Interstitial ordering on the simple cubic lattice, with V₁, V₂, V₃, W₁ and W₂

The infinite simple cubic lattice consists of the integer points (x, y, z), with metric R² = x² + y² + z². Each site has an occupation n = 0 or 1, and H = Σ V nᵢnⱼ + Σ W nᵢnⱼnₖ, counting each pair once, with couplings labelled by symmetry class. The particles model guest atoms in the large cages of a perovskite framework, ignoring any lower symmetry of the host. W₁ acts on every image of the right triangle (0,0,0), (1,0,0), (0,1,0) (12 per site). W₂ acts on every image of the straight row (0,0,0), (1,0,0), (2,0,0) (3 per site).

class | R² | example | pairs per site
1 | 1 | (0,0,0) to (1,0,0) | 3
2 | 2 | (0,0,0) to (1,1,0) | 6
3 | 3 | (0,0,0) to (1,1,1) | 4

Bound the least energy per site E₀ at each filling θ from 0 to 1, for (V₁, V₂, V₃, W₁, W₂) = (12, 9, 3, −2, −3), (10, 2, 5, −1, −1) and (5, 3, 1, −1, −1).

With spatial averages θ = ⟨n⟩, P = ⟨nᵢnⱼ⟩ and T = ⟨nᵢnⱼnₖ⟩, the energy per site is E = 3V₁P₁ + 6V₂P₂ + 4V₃P₃ + 12W₁T₁ + 3W₂T₂. An inequality that holds in every state of a small cluster can be averaged over all the cluster's symmetry images. That makes it a linear constraint on these moments in any configuration, periodic or not. Below, a, b, c, … are the values on a cluster's sites, in order, and brackets give the classes of their pairs. Coexisting domains of two structures attain the chord between their points (θ, E). Kanamori's method proves a chord to be E₀ by writing E minus the chord as a sum of nonnegative terms.

For (12, 9, 3, −2, −3), E = 36P₁ + 54P₂ + 12P₃ − 24T₁ − 9T₂. A search of periodic cells suggests these structures, with moments (θ, P₁, P₂, P₃, T₁, T₂):
I: the empty lattice; (0, 0, 0, 0, 0, 0); E = 0
II: particles only at (0,0,0), with periods (2,0,0), (0,2,0), (0,0,2) (8-site cell); (1/8, 0, 0, 0, 0, 0); E = 0
III: particles only at (0,0,0), with periods (1,0,0), (0,2,0), (0,0,2) (4-site cell); (1/4, 1/12, 0, 0, 0, 1/12); E = 9/4
IV: particles only at (0,0,0), (0,1,0), (0,0,1), with periods (2,0,0), (0,2,0), (0,0,2) (8-site cell); (3/8, 1/6, 1/12, 0, 1/24, 1/6); E = 8
V: particles only where z ≡ 0 mod 2 (2-site cell); (1/2, 1/3, 1/6, 0, 1/6, 1/3); E = 14
VI: vacancies only at (0,0,0), (1,0,0), (0,0,1), with periods (2,0,0), (0,2,0), (0,0,2) (8-site cell); (5/8, 5/12, 1/3, 1/4, 1/4, 5/12); E = 105/4
VII: vacancies only at (0,0,0), with periods (1,0,0), (0,2,0), (0,0,2) (4-site cell); (3/4, 7/12, 1/2, 1/2, 5/12, 7/12); E = 155/4
VIII: the full lattice; (1, 1, 1, 1, 1, 1); E = 69

On the right triangle a (0,0,0), b (1,0,0), c (0,1,0) [bc in class 2; abc in T₁], L₁ = ⟨bc(1−a)⟩ = P₂ − T₁ ≥ 0.
On the straight row a (0,0,0), b (1,0,0), c (2,0,0) [ab, bc in class 1; abc in T₂], ⟨ab(1−c) + bc(1−a)⟩ = 2P₁ − 2T₂, so L₂ = P₁ − T₂ ≥ 0.
Chord I–II is exact, as E = 24L₁ + 9L₂ + 27P₁ + 30P₂ + 12P₃ ≥ 0.
On the cube a (0,0,0), b (1,0,0), c (0,1,0), d (1,1,0), e (0,0,1), f (1,0,1), g (0,1,1), k (1,1,1) [ab, ac, ae, bd, bf, cd, cg, dk, ef, eg, fk, gk in class 1; ad, af, ag, bc, be, bk, ce, ck, df, dg, ek, fg in 2; ak, bg, cf, de in 3], the integer N = a+b+c+d+e+f+g+k has ⟨N⟩ = 8θ and ⟨N²⟩ = 8θ + 24P₁ + 24P₂ + 8P₃, so (N−1)(N−2) ≥ 0 gives L₃ = 1 − 8θ + 12P₁ + 12P₂ + 4P₃ ≥ 0.
Chord II–III is exact, as E − (18θ − 9/4) = 24L₁ + 9L₂ + (9/4)L₃ + 3P₂ + 3P₃ ≥ 0.
On the regular tetrahedron a (0,0,0), b (1,1,0), c (1,0,1), d (0,1,1) [all pairs in class 2], N = a+b+c+d has ⟨N⟩ = 4θ and ⟨N²⟩ = 4θ + 12P₂, so (N−1)(N−2) ≥ 0 gives L₄ = 1 − 4θ + 6P₂ ≥ 0.
On a (0,0,0), b (1,0,0), c (0,1,0), d (0,0,1), e (1,1,1), add these lines, whose means follow the arrows:
  −(a + b + c + d + e) → −5θ
  ab + ac + ad → 3P₁
  bc + bd + be + cd + ce + de → 6P₂
  ae → P₃
  −(abc + abd + acd) → −3T₁
Over 2⁵ states the least sum is −1, so L₅ = 1 − 5θ + 3P₁ + 6P₂ + P₃ − 3T₁ ≥ 0.
On the sites of L₃, N = a+b+c+d+e+f+g+k has ⟨N⟩ = 8θ and ⟨N²⟩ = 8θ + 24P₁ + 24P₂ + 8P₃, so (N−2)(N−3) ≥ 0 gives L₆ = 3 − 16θ + 12P₁ + 12P₂ + 4P₃ ≥ 0.
Chord III–IV is exact, as E − (46θ − 37/4) = 9L₂ + (1/2)L₄ + 8L₅ + (1/4)L₆ + 3P₃ ≥ 0.
On the rectangle a (0,0,0), b (1,1,0), c (0,0,1), d (1,1,1) [ac, bd in 1; ab, cd in 2; ad, bc in 3], N = a+b+c+d has ⟨N⟩ = 4θ and ⟨N²⟩ = 4θ + 4P₁ + 4P₂ + 4P₃, so (N−1)(N−2) ≥ 0 gives L₇ = 1 − 4θ + 2P₁ + 2P₂ + 2P₃ ≥ 0.
Chord IV–V is exact, as E − (48θ − 10) = 9L₂ + (1/2)L₄ + 8L₅ + (3/2)L₇ + P₃ ≥ 0.
On (0,0,0), (1,1,1) [in class 3], L₈ = ⟨(1−a)(1−b)⟩ = 1 − 2θ + P₃ ≥ 0.
On the sites of L₄, N = a+b+c+d has ⟨N⟩ = 4θ and ⟨N²⟩ = 4θ + 12P₂, so (N−2)(N−3) ≥ 0 gives L₉ = 3 − 8θ + 6P₂ ≥ 0.
On the sites of L₇, N = a+b+c+d has ⟨N⟩ = 4θ and ⟨N²⟩ = 4θ + 4P₁ + 4P₂ + 4P₃, so (N−2)(N−3) ≥ 0 gives L₁₀ = 3 − 8θ + 2P₁ + 2P₂ + 2P₃ ≥ 0.
On the tetrahedron a (0,0,0), b (1,0,0), c (0,1,0), d (0,0,1) [ab, ac, ad in 1; bc, bd, cd in 2; abc, abd, acd in T₁], L₁₁ = ⟨bcd(1−a) + (1−a)(1−b)(1−c)(1−d)⟩ = 1 − 4θ + 3P₁ + 3P₂ − 3T₁ ≥ 0.
Chord V–VI is exact, as E − (98θ − 35) = 9L₂ + 9L₈ + (9/2)L₉ + (3/2)L₁₀ + 8L₁₁ ≥ 0.
On a (0,0,0), b (1,0,0), c (0,1,0), d (1,1,0), e (0,0,1), add:
  −2(a + b + c + d + e) → −10θ
  2(ab + ac) + ae + bd + cd → 7P₁
  ad + bc + be + ce → 4P₂
  de → P₃
  −(abc + abd + abe + acd + ace) → −5T₁
Over 2⁵ states the least sum is −3, so L₁₂ = 3 − 10θ + 7P₁ + 4P₂ + P₃ − 5T₁ ≥ 0.
Chord VI–VII is exact, as E − (100θ − 145/4) = 9L₂ + (21/2)L₈ + (21/4)L₉ + (11/2)L₁₁ + (3/2)L₁₂ ≥ 0.
On (0,0,0), (1,1,0) [in class 2], L₁₃ = ⟨(1−a)(1−b)⟩ = 1 − 2θ + P₂ ≥ 0.
Chord VII–VIII is exact, as E − (121θ − 52) = 9L₂ + (21/2)L₈ + (11/2)L₁₁ + (3/2)L₁₂ + (63/2)L₁₃ ≥ 0.

So at chemical potential μ the ground state has θ = 1/8 for 0 < μ < 18, θ = 1/4 for 18 < μ < 46, θ = 3/8 for 46 < μ < 48, θ = 1/2 for 48 < μ < 98, θ = 5/8 for 98 < μ < 100 and θ = 3/4 for 100 < μ < 121. A linear program at fixed θ also bounds E₀, starting from the range that the one-site moment leaves each term alone (Fréchet's inequalities). The table gives its bound at the θ of II, III, IV, V, VI and VII as larger clusters are admitted, and the worst gap there, relative to the 59/8 by which V beats a random arrangement with the same θ, which has E = 171/8.

θ | 1/8 | 1/4 | 3/8 | 1/2 | 5/8 | 3/4 | gap
each term alone (Fréchet) | −33/8 | −33/4 | −99/8 | −33/2 | 39/8 | 105/4 | 414%
plus L on ≤ 3 sites | 0 | 0 | 0 | 0 | 69/4 | 69/2 | 190%
plus L on ≤ 4 sites | 0 | 0 | 7 | 14 | 105/4 | 77/2 | 31%
plus L on ≤ 5 sites | 0 | 9/4 | 8 | 14 | 105/4 | 155/4 | 0
plus L on ≤ 8 sites | 0 | 9/4 | 8 | 14 | 105/4 | 155/4 | 0

For (10, 2, 5, −1, −1), E = 30P₁ + 12P₂ + 20P₃ − 12T₁ − 3T₂. The candidates are:
I: θ = 0, E = 0
II: θ = 1/8, E = 0
IX: particles only where 2x + 2y + z ≡ 0 mod 4 (4-site cell); (1/4, 0, 1/12, 0, 0, 0); E = 1
X: particles only at (0,0,0), (1,1,0), (1,0,1), with periods (2,0,0), (0,2,0), (0,0,2) (8-site cell); (3/8, 0, 1/4, 0, 0, 0); E = 3
XI: particles only where x + y + z ≡ 0 mod 2 (2-site cell); (1/2, 0, 1/2, 0, 0, 0); E = 6
VIII: θ = 1, E = 47

Chord I–II is exact, as E = 12L₁ + 3L₂ + 27P₁ + 20P₃ ≥ 0.
On (0,0,0), (1,0,0), (0,1,0) [ab, ac in class 1; abc in T₁], ⟨ab(1−c) + ac(1−b)⟩ = 2P₁ − 2T₁, so L₁₄ = P₁ − T₁ ≥ 0.
Chord II–IX is exact, as E − (8θ − 1) = 3L₂ + L₃ + 12L₁₄ + 3P₁ + 16P₃ ≥ 0.
Chord IX–X is exact, as E − (16θ − 3) = 3L₂ + L₆ + 12L₁₄ + 3P₁ + 16P₃ ≥ 0.
Chord X–XI is exact, as E − (24θ − 6) = 3L₂ + 6L₇ + 12L₁₄ + 3P₁ + 8P₃ ≥ 0.
On (0,0,0), (1,0,0) [in class 1], L₁₅ = ⟨(1−a)(1−b)⟩ = 1 − 2θ + P₁ ≥ 0.
On (0,0,0), (1,0,0), (0,1,0) [ab, ac in 1; bc in 2; abc in T₁], L₁₆ = ⟨(1−a)(1−b)(1−c)⟩ = 1 − 3θ + 2P₁ + P₂ − T₁ ≥ 0.
Chord XI–VIII is exact, as E − (82θ − 35) = 3L₂ + 20L₈ + 3L₁₅ + 12L₁₆ ≥ 0.
So θ = 1/8 for 0 < μ < 8, θ = 1/4 for 8 < μ < 16, θ = 3/8 for 16 < μ < 24 and θ = 1/2 for 24 < μ < 82. At θ = 1/2 the linear program's bound, with Fréchet's inequalities always kept, drops from 6 to 9/2 without L₂. No other single L matters there.

For (5, 3, 1, −1, −1), E = 15P₁ + 18P₂ + 4P₃ − 12T₁ − 3T₂. The candidates are:
I: θ = 0, E = 0
II: θ = 1/8, E = 0
XII: particles only at (0,0,0), with periods (1,1,1), (1,−1,1), (−1,1,1) (4-site cell); (1/4, 0, 0, 1/4, 0, 0); E = 1
V: θ = 1/2, E = 5
VII: θ = 3/4, E = 13
VIII: θ = 1, E = 22

Chord I–II is exact, as E = 12L₁ + 3L₂ + 12P₁ + 6P₂ + 4P₃ ≥ 0.
On the cube a (0,0,0), b (1,0,0), c (0,1,0), d (1,1,0), e (0,0,1), f (1,0,1), g (0,1,1), k (1,1,1), add:
  −4(a + b + c + d + e + f + g + k) → −32θ
  4(ab + ac + ae + bd + bf + cd + cg + dk + ef + eg + fk + gk) → 48P₁
  4(ad + af + ag + bc + be + bk + ce + ck + df + dg + ek + fg) → 48P₂
  4(ak + bg + cf + de) → 16P₃
  −3(abc + abd + abe + abf + acd + ace + acg + aef + aeg + bcd + bdf + bdk + bef + bfk + cdg + cdk + ceg + cgk + dfk + dgk + efg + efk + egk + fgk) → −72T₁
Over 2⁸ states the least sum is −4, so L₁₇ = 1 − 8θ + 12P₁ + 12P₂ + 4P₃ − 18T₁ ≥ 0.
Chord II–XII is exact, as E − (8θ − 1) = 6L₁ + 3L₂ + (2/3)L₃ + (1/3)L₁₇ ≥ 0.
On the sites of L₁₇, add:
  −3(a + b + c + d + e + f + g + k) → −24θ
  2(ab + ac + ae + bd + bf + cd + cg + dk + ef + eg + fk + gk) → 24P₁
  2(ad + af + ag + bc + be + bk + ce + ck + df + dg + ek + fg) → 24P₂
  2(ak + bg + cf + de) → 8P₃
  −(abc + abd + abe + abf + acd + ace + acg + aef + aeg + bcd + bdf + bdk + bef + bfk + cdg + cdk + ceg + cgk + dfk + dgk + efg + efk + egk + fgk) → −24T₁
Over 2⁸ states the least sum is −4, so L₁₈ = 1 − 6θ + 6P₁ + 6P₂ + 2P₃ − 6T₁ ≥ 0.
Chord XII–V is exact, as E − (16θ − 3) = 3L₂ + L₄ + 2L₁₈ ≥ 0.
Chord V–VII is exact, as E − (32θ − 11) = 3L₂ + 4L₈ + L₉ + 4L₁₁ ≥ 0.
Chord VII–VIII is exact, as E − (36θ − 14) = 3L₂ + 4L₈ + 4L₁₁ + 6L₁₃ ≥ 0.
So θ = 1/8 for 0 < μ < 8, θ = 1/4 for 8 < μ < 16, θ = 1/2 for 16 < μ < 32 and θ = 3/4 for 32 < μ < 36. At θ = 1/2 the linear program's bound drops from 5 to 9/2 without L₂. No other single L matters there.

The searches whose results were kept took 2 s.